Rydberg blockade on a 9×4 array, at detuning Δ = 0

36 atoms sit on a square grid of spacing 1:
  1  2  3  4
  5  6  7  8
  9 10 11 12
 13 14 15 16
 17 18 19 20
 21 22 23 24
 25 26 27 28
 29 30 31 32
 33 34 35 36
A radius of 1.6 blockades 107 pairs. No such pair may be doubly excited. In units of half the Rabi frequency, H = −Σ σˣᵢ − Δk on the allowed configurations, where k counts excited atoms and Δ = 0. Bound the lowest energy E₀.

Bounds, including those on Hψ/ψ, ⟨k⟩ and the cliques' levels, are rounded outwards (lower ones down, upper ones up). Widths come from the printed bounds.

Keeping the blockade only inside the cliques {1,2,5,6}, {3,4,7,8}, {9,10,13,14}, {11,12,15,16}, {17,18}, {19,20,23,24}, {21,22,25,26}, {27,28}, {29,30,33,34}, {31,32,35,36} enlarges the space, which can only lower the energy. Each clique is then a superatom whose drive grows as √size, with lowest level −√4 = −2 and −√2 > −1.415, so E₀ ≥ −8×2 − 2×1.415 = −18.83.

Off-diagonal elements are ≤ 0, so E₀ ≥ min Hψ/ψ for any ψ > 0 (Barta). The N(k) configurations with k excitations leave at most F(k) atoms free to be excited. Take ψ = 0.53ᵏ. Then Hψ/ψ (last column) is lowest for an excited set that leaves the most free:
k | N | such a set | its free atoms | F | −k/0.53 − 0.53F ≥
0 | 1 | {} | {1…36} | 36 | −19.08
1 | 36 | {1} | {3,4,7…36} | 32 | −18.85
2 | 523 | {1,3} | {9…36} | 28 | −18.62
3 | 3990 | {1,3,9} | {11,12,15…36} | 24 | −18.39
4 | 17,484 | {1,3,9,11} | {17…36} | 20 | −18.15
5 | 45,274 | {1,9,17,25,33} | {3,4,7,8,11,12,15,16,19,20,23,24,27,28,31,32,35,36} | 18 | −18.98
6 | 68,545 | {1,3,9,17,25,33} | {11,12,15,16,19,20,23,24,27,28,31,32,35,36} | 14 | −18.75
7 | 57,648 | {1,3,9,11,17,25,33} | {19,20,23,24,27,28,31,32,35,36} | 10 | −18.51
8 | 24,067 | {1,3,9,11,17,19,25,33} | {27,28,31,32,35,36} | 6 | −18.28
9 | 3988 | {1,3,9,11,17,19,25,27,33} | {35,36} | 2 | −18.05
10 | 243 | {1,3,9,11,17,19,25,27,33,35} | {} | 0 | −18.87
So this ψ gives E₀ ≥ −19.08. From above, ψ = 0.45ᵏ weights the rows by N×0.2025ᵏ, mostly k = 1 (6.4%), k = 2 (18.9%), k = 3 (29.2%), k = 4 (26.0%), k = 5 (13.6%) and k = 6 (4.2%). The unrounded weights give ⟨k⟩ ≥ 3.3438, so E₀ ≤ −(2/0.45)⟨k⟩ ≤ −14.86.

Now let ψ be any function of k. Barta gives E₀ ≥ −18.58 if every ratio r(k) = ψ(k+1)/ψ(k) has F(k)r(k) ≤ 18.58 − k/r(k−1). Rounding each down:
  r(0) = 18.58/36 → 0.5161
  r(1) = (18.58 − 1/0.5161)/32 → 0.52
  r(2) = (18.58 − 2/0.52)/28 → 0.5262
  r(3) = (18.58 − 3/0.5262)/24 → 0.5366
  r(4) = (18.58 − 4/0.5366)/20 → 0.5562
  r(5) = (18.58 − 5/0.5562)/18 → 0.5328
  r(6) = (18.58 − 6/0.5328)/14 → 0.5227
  r(7) = (18.58 − 7/0.5227)/10 → 0.5187
  r(8) = (18.58 − 8/0.5187)/6 → 0.5261
  r(9) = (18.58 − 9/0.5261)/2 → 0.7364
and finally 18.58 − 10/0.7364 ≈ 5.0 ≥ 0. This is a tridiagonal eigenproblem with squared off-diagonals (k+1)F(k) = 36, 64, 84, 96, 100, 108, 98, 80, 54, 20. Rayleigh's upper bound replaces F(k) by its mean (k+1)N(k+1)/N(k), giving 36, 2²×523/36 ≈ 58.1, 3²×3990/523 ≈ 68.7, 4²×17484/3990 ≈ 70.1, 5²×45274/17484 ≈ 64.7, 6²×68545/45274 ≈ 54.5, 7²×57648/68545 ≈ 41.2, 8²×24067/57648 ≈ 26.7, 9²×3988/24067 ≈ 13.4, 10²×243/3988 ≈ 6.09.

Or each excited atom brings its own factor:
atoms | neighbours | factor | true occupation ≈
1, 4, 33, 36 | 1: {2,5,6} | 0.55 | 0.23
2, 3, 34, 35 | 2: {1,3,5,6,7} | 0.55 | 0.11
5, 8, 29, 32 | 5: {1,2,6,9,10} | 0.44 | 0.08
9, 12, 25, 28 | 9: {5,6,10,13,14} | 0.55 | 0.16
13, 16, 21, 24 | 13: {9,10,14,17,18} | 0.44 | 0.10
17, 20 | 17: {13,14,18,21,22} | 0.55 | 0.15
6, 7, 30, 31 | 6: {1,2,3,5,7,9,10,11} | 0.44 | 0.03
10, 11, 26, 27 | 10: {5,6,7,9,11,13,14,15} | 0.55 | 0.08
14, 15, 22, 23 | 14: {9,10,11,13,15,17,18,19} | 0.44 | 0.05
18, 19 | 18: {13,14,15,17,19,21,22,23} | 0.55 | 0.07
Of the 221,799 configurations, none is worse than the first of these three:
  {5,7,13,15,21,23,29,31} excited, none free: −8/0.44 ≥ −18.182
  {5,7,13,16,21,23,29,31} excited, none free: −8/0.44 ≥ −18.182
  {5,7,13,16,21,24,29,31} excited, none free: −8/0.44 ≥ −18.182
So E₀ ≥ −18.182, against −19.08 with one factor.

Barta's and Rayleigh's bounds, each optimized separately, with parameters counted after symmetry and widths relative to the 15.2605 that driving provably gains:
  ψ(k), from the two tridiagonal eigenvalues (10 parameters): [−18.5765, −14.8915], 24%
  a factor per excited atom (10 parameters, 0.5 s): [−18.1108, −15.1902], 19%
  × a function of k (19 parameters, 2 s): [−17.2935, −15.1995], 14%
  × a factor per free atom (28 parameters, 3 s): [−15.6552, −15.2557], 2.6%
  × pair factors at distance 2 in the blockade graph (62 parameters, 26 s): [−15.4944, −15.2573], 1.6%
  eigenvector (all 221,799 configurations, 1 s): [−15.2606, −15.2605]

Elsewhere ψ(k) gives [−7.46, −6.84] at Δ = −4, [−30.70, −24.60] at Δ = 2 and [−201.02, −200.30] at Δ = 20. For large Δ the ends approach −10Δ − 20/Δ and −10Δ − 6.09/Δ.